An electron in a disc with a magnetic field: hypervirial bounds

In effective atomic units, H = ½(−i∇ + A)² acts in the 2D continuum region r < 2, with ψ = 0 at r = 2. The vector potential A_φ = 0.25r describes a uniform field B = 0.5. States go as e^(imφ). Use moments of the density to locate E, the second level with m = 1, and its force on the wall at r = R = 2, meaning −∂E/∂R at fixed potential. Levels are counted within that sector.

Bounds, including intermediate ones, are rounded outwards (lower ones down, upper ones up). Gaps come from the printed numbers.

Here ½(m/r + A_φ)² = 0.5/r² + 0.25 + 0.03125r². With r = 2x and e = 8E, u = √r × (radial function) obeys −u″ + Qu = eu, where Q = (3/4)/x² + 2 + x². Let ∫u² dx = 1 and w = u′(1)². For g(0) = 0, the commutator with g∂ + ∂g gives ⟨Dg⟩ = g(1)w, where Dg = ½g‴ + 2(e − Q)g′ − Q′g. So
  g = x: w = 2e − 4 − 4⟨x²⟩
  g = x²: w = 4e⟨x⟩ − (3/2)⟨1/x⟩ − 8⟨x⟩ − 6⟨x³⟩
  g = x³: w = 6e⟨x²⟩ − 12⟨x²⟩ − 8⟨x⁴⟩
  g = x⁴: w = 8e⟨x³⟩ + (15/2)⟨x⟩ − 16⟨x³⟩ − 10⟨x⁵⟩
  g = x⁵: w = 10e⟨x⁴⟩ + 24⟨x²⟩ − 20⟨x⁴⟩ − 12⟨x⁶⟩
  g = x⁶: w = 12e⟨x⁵⟩ + (105/2)⟨x³⟩ − 24⟨x⁵⟩ − 14⟨x⁷⟩
  g = x⁷: w = 14e⟨x⁶⟩ + 96⟨x⁴⟩ − 28⟨x⁶⟩ − 16⟨x⁸⟩
  g = x⁸: w = 16e⟨x⁷⟩ + (315/2)⟨x⁵⟩ − 32⟨x⁷⟩ − 18⟨x⁹⟩
If Dg > 0 inside and g(1) ≤ 0, the two sides have opposite signs, so no level has that e. Dg is linear in e, so checking two energies excludes all between. The windows below are placed knowing the levels, from local-energy bounds.

g = x − 143x³ + 657x⁴ − 1116x⁵ + 825x⁶ − 224x⁷ has g(1) = 0 and
  x·Dg = e(2x − 858x³ + 5256x⁴ − 11160x⁵ + 9900x⁶ − 3136x⁷) − 4x + (9855/2)x² − 25072x³ + (65601/2)x⁴ + 1960x⁵ − 26370x⁶ + 19664x⁷ − 11550x⁸ + 3584x⁹.
At e = 26 that is 48x + (9855/2)x² − 47380x³ + (338913/2)x⁴ − 288200x⁵ + 231030x⁶ − 61872x⁷ − 11550x⁸ + 3584x⁹, which stays above 0.44x on 0 < x < 1, coming closest near x = 0.38.
At e = 33 that is 62x + (9855/2)x² − 53386x³ + (412497/2)x⁴ − 366320x⁵ + 300330x⁶ − 83824x⁷ − 11550x⁸ + 3584x⁹, which stays above 0.87x on 0 < x < 1, coming closest near x = 0.76.
This excludes 26 ≤ e ≤ 33.

g = x − 3x² + 35x³ − 362x⁴ + 1227x⁵ − 1824x⁶ + 1250x⁷ − 324x⁸ has g(1) = 0 and
  x·Dg = e(2x − 12x² + 210x³ − 2896x⁴ + 12270x⁵ − 21888x⁶ + 17500x⁷ − 5184x⁸) + 9/2 − 4x − 2691x² + 29024x³ − 89950x⁴ + 95180x⁵ − 3634x⁶ − 49724x⁷ + 35904x⁸ − 20000x⁹ + 5832x¹⁰.
At e = 36 that is 9/2 + 68x − 3123x² + 36584x³ − 194206x⁴ + 536900x⁵ − 791602x⁶ + 580276x⁷ − 150720x⁸ − 20000x⁹ + 5832x¹⁰, which stays above 0.55 on 0 < x < 1, coming closest near x = 0.74.
At e = 38 that is 9/2 + 72x − 3147x² + 37004x³ − 199998x⁴ + 561440x⁵ − 835378x⁶ + 615276x⁷ − 161088x⁸ − 20000x⁹ + 5832x¹⁰, which stays above 0.62 on 0 < x < 1, coming closest near x = 0.33.
This excludes 36 ≤ e ≤ 38.

Local-energy bounds show that the second level is the only one between e = 38 and 79, with the next Δ ≈ 54.3 higher. For each degree of g, linear programs extend chains of excluded windows inwards from those two values until the steps become small, each aimed part of the way to the known level and checked exactly. On what is left, any g with g(1) = 1 puts w between the extremes of Dg.
degree | new windows | e ≥ | e ≤ | gap/Δ | w ≥ | w ≤ | seconds
4 | 0 | 38 | 79 | 0.76 | – | – | 0.05
6 | 0 | 38 | 79 | 0.76 | – | – | 0.07
8 | 1 | 39 | 79 | 0.74 | – | – | 0.1
10 | 4 | 48 | 79 | 0.57 | – | – | 0.2
12 | 17 | 50.9 | 52.3 | 0.026 | 96.5 | 99.2 | 0.7
14 | 14 | 51.49 | 51.64 | 0.0028 | 97.65 | 97.93 | 0.8
16 | 22 | 51.542 | 51.556 | 2.6e-4 | 97.749 | 97.776 | 1
The best of these give 6.4427 ≤ E ≤ 6.4445, and the force w/(2R³) = w/16 lies between 6.1093 and 6.1110.

The eigenfunction has e ≈ 51.55, ⟨x⟩ ≈ 0.5204 and ⟨x²⟩ ≈ 0.3338 (uncertified), so the first relation reads w ≈ 103.10 − 4.00 − 1.34 ≈ 97.8.